The Jordan–Wigner solution of an XY model with three-spin terms on an open chain of four sites

Each site has a spin ½ with Pauli matrices X, Y, Z, and a string is a product of these. Enclose the lowest eigenvalue E₀ of
  (a) H = −2X₁X₂ + 2X₂X₃ − 3X₃X₄ − Y₁Y₂ − 2Y₂Y₃ − 2Y₃Y₄ − X₁Z₂X₃ − X₂Z₃X₄
  (b) H = X₁X₂ + X₂X₃ + X₃X₄ − 2Y₁Y₂ + 2Y₂Y₃ − 2Y₃Y₄ − X₁Z₂X₃ − X₂Z₃X₄
  (c) H = −2X₁X₂ − 2X₂X₃ − 2X₃X₄ − 2Y₁Y₂ − 2Y₂Y₃ − 2Y₃Y₄ − 3X₁Z₂X₃ − 3X₂Z₃X₄
  (d) H = −3X₁X₂ − 3X₂X₃ − 3X₃X₄ − Y₁Y₂ − Y₂Y₃ − Y₃Y₄ − X₁Z₂X₃ − X₂Z₃X₄

Bounds, including intermediate ones, are rounded outwards (lower ones down, upper ones up). Percentages come from the rounded numbers as printed.

(a) Let aⱼ = Z₁⋯Zⱼ₋₁Xⱼ and bⱼ = Z₁⋯Zⱼ₋₁Yⱼ, which all anticommute and square to 1. Then X₁X₂ = ia₂b₁, X₂X₃ = ia₃b₂, X₃X₄ = ia₄b₃, Y₁Y₂ = ia₁b₂, Y₂Y₃ = ia₂b₃, Y₃Y₄ = ia₃b₄, X₁Z₂X₃ = ia₃b₁, X₂Z₃X₄ = ia₄b₂. So H = Σ Mⱼₖ iaⱼbₖ. Rotating the a's and the b's separately makes M diagonal, so the levels are Σ ±ε over its singular values ε.

Here M = [[0, −1, 0, 0], [−2, 0, −2, 0], [−1, 2, 0, −2], [0, −1, −3, 0]] and MMᵀ = [[1, 0, −2, 1], [0, 8, 2, 6], [−2, 2, 9, −2], [1, 6, −2, 10]], with characteristic polynomial x⁴ − 28x³ + 220x² − 393x + 144. Its roots x = ε² give
  0.7 < ε < 0.71, where it goes from about 1.0 to −1.7
  1.34 < ε < 1.35, where it goes from about −4.1 to 0.025
  3.24 < ε < 3.25, where it goes from about 15 to −11
  3.89 < ε < 3.9, where it goes from about −14 to 57
The lowest level is at least −0.71 − 1.35 − 3.25 − 3.9 = −9.21 and at most −9.170.

So −9.210 ≤ E₀ ≤ −9.170, and the gap 2ε to the next level is at least 1.4. The term-by-term bound, −14, is 52% deeper than this lower bound.

(b) Here M = [[0, −2, 0, 0], [1, 0, 2, 0], [−1, 1, 0, −2], [0, −1, 1, 0]] and MMᵀ = [[4, 0, −2, 2], [0, 5, −1, 2], [−2, −1, 6, −1], [2, 2, −1, 2]], with characteristic polynomial x⁴ − 17x³ + 90x² − 153x + 16. Its roots x = ε² give
  0.33 < ε < 0.34, where it goes from about 0.38 to −0.51
  1.82 < ε < 1.83, where it goes from about −0.77 to 0.27
  2.24 < ε < 2.25, where it goes from about 0.50 to −0.81
  2.91 < ε < 2.92, where it goes from about −6.7 to 1.9
The lowest level is at least −0.34 − 1.83 − 2.25 − 2.92 = −7.34 and at most −7.300.

So −7.340 ≤ E₀ ≤ −7.300, and the gap 2ε to the next level is at least 0.66. The term-by-term bound, −11, is 50% deeper than this lower bound.

(c) Here M = [[0, −2, 0, 0], [−2, 0, −2, 0], [−3, −2, 0, −2], [0, −3, −2, 0]] and MMᵀ = [[4, 0, 4, 6], [0, 8, 6, 4], [4, 6, 17, 6], [6, 4, 6, 13]], with characteristic polynomial x⁴ − 42x³ + 473x² − 1572x + 256 = (x² − 6x + 1)(x² − 36x + 256). Its roots x = ε² give
  ε² = 3 − 2√2, so 0.414 < ε < 0.415
  ε² = 3 + 2√2, so 2.414 < ε < 2.415
  ε² = 18 − 2√17, so 3.123 < ε < 3.124
  ε² = 18 + 2√17, so 5.123 < ε < 5.124
The lowest level is at least −0.415 − 2.415 − 3.124 − 5.124 = −11.078 and at most −11.074.

So −11.078 ≤ E₀ ≤ −11.074, and the gap 2ε to the next level is at least 0.828. The term-by-term bound, −18, is 62% deeper than this lower bound.

(d) Here M = [[0, −1, 0, 0], [−3, 0, −1, 0], [−1, −3, 0, −1], [0, −1, −3, 0]] and MMᵀ = [[1, 0, 3, 1], [0, 10, 3, 3], [3, 3, 11, 3], [1, 3, 3, 10]], with characteristic polynomial x⁴ − 32x³ + 314x² − 985x + 81. Its roots x = ε² give
  0.29 < ε < 0.3, where it goes from about 0.36 to −5.1
  2.65 < ε < 2.66, where it goes from about −1.3 to 2.6
  2.85 < ε < 2.86, where it goes from about 0.97 to −3.5
  4.09 < ε < 4.1, where it goes from about −18 to 98
The lowest level is at least −0.3 − 2.66 − 2.86 − 4.1 = −9.92 and at most −9.880.

So −9.920 ≤ E₀ ≤ −9.880, and the gap 2ε to the next level is at least 0.58. The term-by-term bound, −14, is 41% deeper than this lower bound.